An off-centre donor in a parabolic dot

The confinement has ω_x = 0.5, ω_y = 0.5 and ω_z = 2. In effective atomic units and without spin, H = ½p² + 0.125(x − 2)² + 0.125y² + 2z² − 1/r. Enclose E, the lowest level with odd parity under y → −y and even parity under z → −z, in the 3D continuum.

Bounds, including intermediate ones, are rounded outwards (lower ones down, upper ones up). Gaps and percentages come from the printed numbers.

Expanded, H = H₀ − 1/r with H₀ = ½p² + 0.125ρ² + 2z² − ½x + 0.5, where ρ² = x² + y². Its normal modes have Ω = 0.5 along x; Ω = 0.5 along y, with one quantum of 0.5 for the odd parity; Ω = 2 along z. So its spectrum in the sector starts at E₀ = 2.

Dropping the harmonic terms leaves the Coulomb level n = 2, so E ≥ −1/8. Giving 0.16p² to the attraction puts its level n = 2 at −0.125/0.32. Then H₀ − 0.16p² starts at 2·√0.68 ≥ 1.6492. Together, E ≥ 1.2585. From above, the trial function r e^(−λr) with nℓ, abs(m) = 2p, 1 has ⟨H⟩ = 0.5λ² − 0.5λ + 0.5 + 3.75/λ², and λ = 1.8 gives E ≤ 2.3775.

To prove E ≥ ε, show that H − ε has no negative eigenvalue. For a share t of the kinetic energy, write H − ε = [t(p² + λ²)/2 − 1/r] + W. The bracket is diagonal in the Sturmians, which are Coulomb functions with the common exponent λ and ⟨1/r⟩ = 1. Its entries are tλn − 1, with n = radial nodes + ℓ + 1, so only the first few are negative. If W ≥ 0, then W ≥ WP(PWP)⁻¹PW for any projector P (Aronszajn), and with P on a few Sturmians that leaves a finite matrix. For one function φ, with w = ⟨s, Wφ⟩ on each Sturmian s, the determinant changes sign, so that one negative eigenvalue is lifted, if ⟨φ, Wφ⟩ + Σw²/(tλn − 1) < 0. Sturmians left out of a table have w = 0.

Take t = 0.171, λ = 2.2 and ε = 1.4. Then H₀ − 0.0855p² starts at 2·√0.829 ≥ 1.8209. That is at least ε + tλ²/2 = 1.81382, so W ≥ 0. For the single Sturmian φ with nℓ, abs(m) = 2p, 1,
  Wφ = [3.6476/r − 3.32 + 0.125ρ² + 2z² − ½x]φ.
The table has each operator's element between s and φ at λ = 1. By scaling, w is their sum with the weights −3.32/2.2 ≈ −1.50909, 0.125/2.2³ ≈ 0.0117393, 2/2.2³ ≈ 0.187829 and −0.5/2.2² ≈ −0.103306, plus 3.6476 for s = φ.
s (nℓ, abs(m)) | overlap | ρ² | z² | x | w | tλn − 1 | w²/(tλn − 1)
2p, 1 | 2 | 12 | 3 | 0 | 1.3338 | −0.2476 | −7.1851
3p, 1 | −1 | −18 | −9/2 | 0 | 0.45255 | 0.1286 | 1.5925
3d, 2 | 0 | 0 | 0 | −3 | 0.30992 | 0.1286 | 0.74689
4p, 1 | 0 | 18√10/5 | 9√10/10 | 0 | 0.66821 | 0.5048 | 0.88452
4d, 2 | 0 | 0 | 0 | √6/2 | −0.12652 | 0.5048 | 0.031710
4f, 1 | 0 | −8√15/5 | 8√15/5 | 0 | 1.0912 | 0.5048 | 2.3588
5p, 1 | 0 | −6√5/5 | −3√5/10 | 0 | −0.15750 | 0.881 | 0.028157
5f, 1 | 0 | 2√30/5 | −2√30/5 | 0 | −0.38579 | 0.881 | 0.16894
The last column and ⟨φ, Wφ⟩ = 1.3338 add up to −0.040 < 0. That lifts the bracket's only negative entry, so E ≥ 1.4.

Now P takes all Sturmians with n ≤ N. The upper bound is Rayleigh–Ritz's in the same shells, with its own λ, and both are checked in interval arithmetic.
N | functions | λ | t | lower | upper | gap/binding | seconds, given λ
2 | 1 | 2.1 | 0.181 | 1.39 | 2.38 | 2.2 | 0.03
3 | 3 | 2.9 | 0.112 | 1.41 | 2.18 | 1.7 | 0.04
4 | 7 | 2.5 | 0.124 | 1.477 | 1.84 | 0.80 | 0.05
6 | 22 | 3 | 0.087 | 1.516 | 1.642 | 0.28 | 0.04
8 | 50 | 3 | 0.084 | 1.5351 | 1.575 | 0.087 | 0.05
11 | 125 | 3 | 0.083 | 1.5417 | 1.5478 | 0.013 | 0.1
15 | 308 | 4 | 0.05066 | 1.54334 | 1.54366 | 7.0e-4 | 2
18 | 525 | 4 | 0.05065 | 1.543402 | 1.543447 | 9.9e-5 | 7
λ and t are only roughly tuned in each row, so a row can do worse than an earlier bound. The binding energy obeys 0.456553 ≤ E₀ − E ≤ 0.456598, and relative gaps use its lower end. The earlier lower bounds fall short of the best upper one by 365% (free atom), 62% (shared kinetic energy) and 31% (one-function projection). For a host like InAs (mass 0.023, permittivity 15) the energy unit is 2.78 meV, so this level lies about 1.27 meV below E₀.

Keeping only the lowest angular momenta, at N = 15 and the same λ, with t searched afresh:
max ℓ | its weight in ψ at N = 18 (uncertified) | lower | upper
1 | 0.4766 | 1.24 | 2.21
2 | 0.2571 | 1.37 | 2.10
3 | 0.1513 | 1.477 | 1.79
4 | 0.0605 | 1.495 | 1.71
5 | 0.0306 | 1.522 | 1.631

The best Ritz function's moments (uncertified), with the first trial's in brackets, are ⟨1/r⟩ ≈ 0.517 (0.900), ⟨x²⟩ ≈ 3.05 (0.463), ⟨y²⟩ ≈ 2.53 (1.39), ⟨z²⟩ ≈ 0.245 (0.463) and ⟨x⟩ ≈ 1.43 (0).

Varying a factor on the confining frequencies:
factor | E₀ | binding at least | at most
0.3 | 0.6 | 0.34663 | 0.34664
0.7 | 1.4 | 0.43175 | 0.43182
1 | 2 | 0.45655 | 0.45660
1.4 | 2.8 | 0.4698 | 0.4712

The sector's lowest level of H + gx is concave in g, and its slope is the mean ⟨x⟩. So the chords between lower bounds at ±g and E ≤ 1.543447 enclose that mean.
g | lower at g | lower at −g | mean ≥ | ≤
0.1 | 1.667098 | 1.378322 | 1.23 | 1.66
0.01 | 1.557514 | 1.528860 | 1.406 | 1.459
0.002 | 1.546262 | 1.540485 | 1.407 | 1.481